An electron outside a charged metal sphere

The sphere has radius a = 7 and charge 2, and the electron has ℓ = 8. At height z, with the centrifugal term included, v = 0.25/z − 0.25/(z + 14) − 39.5/(z + 7)² + 2/(z + 7). In atomic units H = −½ d²/dz² + V on the continuum z > 0, with a hard wall at 0 and V = −v. Enclose E, the second level.

Bounds are rounded outwards (lower ones down, upper ones up). Gaps come from the printed numbers.

Near 0, v ≈ 0.25/z − 211/392, and far out v ≈ 2/(z + 7) − 36/(z + 7)² + 171.5/(z + 7)⁴.

Some values, each from the unrounded v:
z | z·v | V
1 | −0.134 | 0.134
5 | −0.354 | 0.0708
10 | −0.0445 | 0.00445
20 | 0.501 | −0.0250
40 | 1.05 | −0.0263
50 | 1.20 | −0.0240
70 | 1.39 | −0.0199
100 | 1.55 | −0.0155
200 | 1.76 | −0.00882

Temple's E ≥ ⟨H⟩ − variance/(ρ − ⟨H⟩) needs a floor ρ under all but two levels. Counting nodes in a staircase below V gives ρ = −0.01702.

Lehmann's and Ritz's bounds from z (1 + (α − 0.25)z)exp(−αz), with a geometric sequence of α chosen afresh in each row. The moments (uncertified) are Ritz's, and the variance is that of the mixture with the highest Temple bound. Gaps are relative to the binding at the best upper bound.
functions | first α | ratio | ⟨z⟩ | ⟨v⟩ | variance | lower | upper | gap/binding | seconds, given the α
2 | 0.055 | 1.2 | 69.8 | 0.0192 | 1.2e-5 | −0.0244 | −0.0177 | 0.33 | 0.02
3 | 0.064 | 1.2 | 67.7 | 0.0198 | 9.5e-6 | −0.0234 | −0.0184 | 0.25 | 0.02
4 | 0.08 | 1.2 | 61.7 | 0.0210 | 3.3e-6 | −0.0208 | −0.0193 | 0.075 | 0.03
6 | 0.08 | 1.2 | 50.5 | 0.0230 | 6.3e-7 | −0.02019 | −0.02005 | 0.0070 | 0.04
9 | 0.1 | 1.2 | 49.6 | 0.0232 | 3.4e-8 | −0.0200865 | −0.0200784 | 4.0e-4 | 0.05
13 | 0.08 | 1.2 | 49.6 | 0.0231 | 2.9e-10 | −0.020079156 | −0.020079068 | 4.4e-6 | 0.07
18 | 0.03 | 1.2 | 49.6 | 0.0232 | 1.7e-11 | −0.0200790957 | −0.0200790903 | 2.7e-7 | 0.2

So −0.0200790957 ≤ E ≤ −0.0200790903. Half of the variance comes from z < 74 with two functions, and from z < 130 with 18. The state is bound by about 546 meV, 2.6 nm above the wall on average.

Some low levels:
level | lower | upper
1 | −0.024790 | −0.024789
2 | −0.020080 | −0.020079
3 | −0.016595 | −0.016592
4 | −0.013942 | −0.013939